Magnetization steps of spins 1/2 on a ring of 17 with second-neighbour bonds

All 17 sites have spin s = 1/2. H = Σ J Sᵢ·Sⱼ over 34 bonds:
J = 1 on the path 1–2–…–17, 1–3, 1–16, 1–17, 2–4, 2–17, 3–5, 4–6, 5–7, 6–8, 7–9, 8–10, 9–11, 10–12, 11–13, 12–14, 13–15, 14–16, 15–17
Bound the lowest energy E(S) of each total spin. With M the total Sᶻ, which M are provably the ground state's in H − hM?

Bounds on E(S) are rounded outwards (lower ones down, upper ones up), and the largest ε is rounded up. Gaps, steps and percentages come from the printed numbers.

The polarized state has E(17/2) = 34×0.25 = 8.5. A magnon Σ uᵢS⁻ᵢ lowers this by ε if εuᵢ = Σⱼ J sⱼ(uᵢ − uⱼ). Here Σⱼ J sⱼ is 2 on every site, which leads to ε(ε⁸ − 17ε⁷ + (493/4)ε⁶ − (3961/8)ε⁵ + (9571/8)ε⁴ − (56321/32)ε³ + (96645/64)ε² − (85255/128)ε + 27149/256)² = 0. The largest ε is just under 3.1239 (2-fold). Magnons are bosons whose hard cores and SᶻSᶻ repulsion (J > 0) only raise the energy, so E(17/2 − k) ≥ 8.5 − 3.1239k, and ε is the saturation field.

For S = 5/2, split H − M into solvable pieces and their symmetry images, whose minima add up to a lower bound. S(A) sums the spins on the sites A, and a ⊗ b → c gives the sizes of two spins and of their sum. M′ is a piece's own M:
  0.5 S₁·S₃ − 0.5M′ is least at 1/2 ⊗ 1/2 → 0: 0.5×(−0.75) − 0.5×0 = −0.375 [17 images]
  0.25 S(1,2,3)² is least at spin 1/2: 0.25×0.75 = 0.1875 [17 images]
Bonds in several pieces get their full J: 2×0.5 = 1 on 1–2, 1–3 (and bonds equivalent by symmetry). The pieces' fields total 2×0.5 = 1 on every site. Subtract the squares' s(s+1) terms, 9.5625. The sum is −17×0.375 + 17×0.1875 − 9.5625 = −12.75, so at M = S, E(S) ≥ −12.75 + S.

A moment bound minimizes ⟨H⟩ requiring only ⟨O†O⟩ ≥ 0 for spin polynomials O of a given degree (at degree 3, scalars and vectors on connected sites), and that S² acts as S(S+1) in the moments used. From degree 2 it also uses two facts about a sector's lowest state: ⟨[H, Sᵢ·Sⱼ×Sₖ]⟩ = 0, and ⟨[O, [H, O]]⟩ ≥ 0 for O = Σ c Sᵢ·Sⱼ. At S = 5/2 the sizes are 8 (<0.1 s), 260 (0.7 s) and 930 (3 s) moments. Certified bounds on E(S), with the pieces retuned for each S:
S | multiplets | magnons ≥ | pieces ≥ | degree 1 ≥ | degree 2 ≥ | degree 3 ≥ | trial ≤
15/2 | 16 | 5.376 | 5.250 | −2.615 | 5.222 | 5.371 | 5.377
13/2 | 119 | 2.252 | 2.000 | −5.372 | 2.063 | 2.310 | 2.390
11/2 | 544 | −0.872 | −1.250 | −7.761 | −0.775 | −0.495 | −0.324
9/2 | 1700 | −3.996 | −4.500 | −9.782 | −3.239 | −2.957 | −2.691
7/2 | 3808 | −7.120 | −7.750 | −11.436 | −5.278 | −5.045 | −4.697
5/2 | 6188 | −10.244 | −10.250 | −12.722 | −6.862 | −6.669 | −6.260
3/2 | 7072 | −13.368 | −10.625 | −13.641 | −7.938 | −7.729 | −7.416
1/2 | 4862 | −16.492 | −10.625 | −14.192 | −8.474 | −8.276 | −8.110

Relative to the spectrum's width, about 8.5 + 8.11 = 16.61, the worst gaps to the trial energies are 50% for magnons (at S = 1/2), 24% for pieces (at S = 5/2), 48% for degree 1 (at S = 15/2), 3.6% for degree 2 (at S = 5/2) and 2.5% for degree 3 (at S = 5/2).

M = S is lowest wherever its trial energy − hS is below the lower bound − hS′ of every other spin S′. That proves these steps below saturation:
  M = 1/2 between h = 0 and −7.729 + 8.11 = 0.381
  M = 11/2 between h = −0.324 + 2.957 = 2.633 and 2.31 + 0.324 = 2.634
  M = 13/2 between h = 2.39 + 0.495 = 2.885 and 5.376 − 2.39 = 2.986
  M = 15/2 between h = 5.377 − 2.31 = 3.067 and 8.5 − 5.377 = 3.123
The widest of these, at 1/17 of the full M, spans 12% of the saturation field. The table leaves M = 3/2, 5/2, 7/2 and 9/2 undecided.